Stretching zero-point energy of 1,1,2,2-tetrafluorodisilane

Consider the 7 bonds of 1,1,2,2-tetrafluorodisilane (SMILES F[SiH](F)[SiH](F)F), with the dihedral H–Si–Si–H near 180°, leaving out all other motion: 1, 2, 3 and 4 are Si–F (1.621 Å, a = 1.77 Å⁻¹); 5 is Si–Si (2.352 Å, a = 1.19 Å⁻¹); 6 and 7 are Si–H (1.482 Å, a = 1.48 Å⁻¹). With Δrᵢ a bond's extension and aᵢ its Morse parameter, let xᵢ = aᵢΔrᵢ ∈ ℝ, pᵢ = −i∂/∂xᵢ and yᵢ = 1 − exp(−xᵢ). Wilson's kinetic matrix and B3LYP/def2-SVP force constants, rounded and without couplings under 0.4%, give symmetric matrices g and f. In cm⁻¹, H = p·gp + y·fy, with

p·gp = 4.67(p₁² + p₂² + p₃² + p₄²) + 1.71p₅² + 38(p₆² + p₇²) − 1.1(p₁p₄ + p₂p₃) − 0.78(p₁p₅ + p₂p₅ + p₃p₅ + p₄p₅) − (p₁p₆ + p₂p₇ + p₃p₇ + p₄p₆) − 0.93(p₅p₆ + p₅p₇),
y·fy = 44400(y₁² + y₂² + y₃² + y₄²) + 31200y₅² + 34200(y₆² + y₇²) + 830(y₁y₂ + y₃y₄) + 1100(y₁y₃ + y₂y₄) + 1800(y₁y₄ + y₂y₃) + 1300(y₁y₅ + y₂y₅ + y₃y₅ + y₄y₅) + 910(y₁y₆ + y₂y₇ + y₃y₇ + y₄y₆) + 650(y₁y₇ + y₂y₆ + y₃y₆ + y₄y₇).

Bound its lowest eigenvalue E. All claims are about this model, not about experiment.

Bounds, including any figure marked "at least", are rounded outwards (lower ones down, upper ones up); within lower bounds, ε and d·η/2 are rounded up, and the bonds' energies down. The percentages below come from the printed numbers.

Uncoupled, each bond would be a Morse oscillator with energy √(gᵢᵢfᵢᵢ) − gᵢᵢ/4, in all 4·454.187 + 230.553 + 2·1130.500 = 4308.301. Since |2gᵢⱼpᵢpⱼ| ≤ ε(gᵢᵢpᵢ² + gⱼⱼpⱼ²) for ε = |gᵢⱼ|/√(gᵢᵢgⱼⱼ), and likewise for f, paying for the cross terms leaves the shares (0.705, 0.705, 0.705, 0.705, 0.328, 0.866, 0.866) of the gᵢᵢ and (0.917, 0.917, 0.917, 0.917, 0.928, 0.958, 0.958) of the fᵢᵢ. So E ≥ 4·365.3 + 127.29 + 2·1030.12 = 3648.73, and with one quantum in bond 5 the next level is at least 3902.48.

Completing a square with any vector field F(x) gives p·gp ≥ div F − F·g⁻¹F. Take F = N(y − η) for a matrix N with diagonal d, so that div F = Σdᵢ(1 − yᵢ), and put η = f⁻¹d/2. What remains is a quadratic form, and

E ≥ tr N − d·η/2 whenever f − Nᵀg⁻¹N ⪰ 0.

For N = diag(396.2, 396.2, 396.2, 396.2, 119.3, 1100.8, 1100.8) that matrix has the pivots 9310, 9280, 7440, 7310, 17000, 845, 12.2, and E ≥ 3905.7 − 20.78. The choice N = √(gf) makes the matrix vanish. Its trace is half the sum of the harmonic frequencies 434.7, 853.3, 880.1, 951.6, 954.5, 2279.5, 2280.3, which before their rounding is at least 4317.038. It has d = (453.21, 453.21, 453.21, 453.21, 224.80, 1139.70, 1139.70) and η = (0.00458, 0.00458, 0.00458, 0.00458, 0.00322, 0.0165, 0.0165), whose unrounded values give d·η/2 ≤ 23.262.

From above, take the product of exp(−bᵢ(1 − mᵢ)xᵢ + bᵢyᵢ), with b = (97.51, 97.51, 97.51, 97.51, 135.1, 30, 30) and means ⟨y⟩ = m = (0.0046, 0.0046, 0.0046, 0.0046, 0.00332, 0.0165, 0.0165). Its energy is 2142.87 (kinetic) + 2142.76 (variances) + 23.43 (m·fm). Ritz's method multiplies it by polynomials in y. Each distance below is to the best opposite bound, 4293.776 or 4293.804, relative to the anharmonic correction 23.262.

method | bound | distance | time
N diagonal | ≥ 3884.92 | 1760% | 30 ms
N on bonds that meet (31 entries) | ≥ 4281.5 | 53% | 60 ms
N full (49 entries) | ≥ 4293.776 | 0.12% | 30 ms
degree 0 (1 function) | ≤ 4309.1 | 66% | 50 ms
degree 2 (36 functions) | ≤ 4294.19 | 1.8% | 70 ms
degree 4 (330 functions) | ≤ 4293.813 | 0.16% | 70 ms
degree 6 (1716 functions) | ≤ 4293.804 | 0.12% | 100 ms
degree 8 (6435 functions) | ≤ 4293.804 | 0.12% | 400 ms

Temple's inequality cannot start, since 3902.48 is 391 below the trial energy. So 4293.776 ≤ E ≤ 4293.804 for 1,1,2,2-tetrafluorodisilane, and the uncoupled value is too high by at least 14.

Forcing some entries of N to zero, and maximizing its trace again, shows what the 5 kinds of pair with the largest |NᵢⱼNⱼᵢ| are worth; the loss is the fall in the lower bound. Couplings are relative to the geometric mean of the diagonal, and the correlation of the y's is the Ritz state's.

pairs | bonds | in g | in f | correlation | loss
(1,4) (2,3) | Si–F, Si–F | −0.118 | 0.020 | −0.070 | 91
(1,5) (2,5) (3,5) (4,5) | Si–F, Si–Si | −0.138 | 0.017 | −0.077 | 86
(5,6) (5,7) | Si–Si, Si–H | −0.058 | 0 | −0.022 | 40
(1,6) (2,7) (3,7) (4,6) | Si–F, Si–H | −0.038 | 0.012 | −0.022 | 53
(1,7) (2,6) (3,6) (4,7) | Si–F, Si–H | 0 | 0.008 | −0.004 | 8.8

For other masses, recalculate the full N, and the Ritz value at degree 8 with b and m adapted to the new g. A deuteron on bond 6 makes g₆₆ = 19.69 and 3978.072 ≤ E ≤ 3978.101.

Gaps and ratios use the printed bounds unless stated. Intermediate decimals and uncertified values are each rounded from full precision. The final lower bound is that of the full N, kept to eight decimals.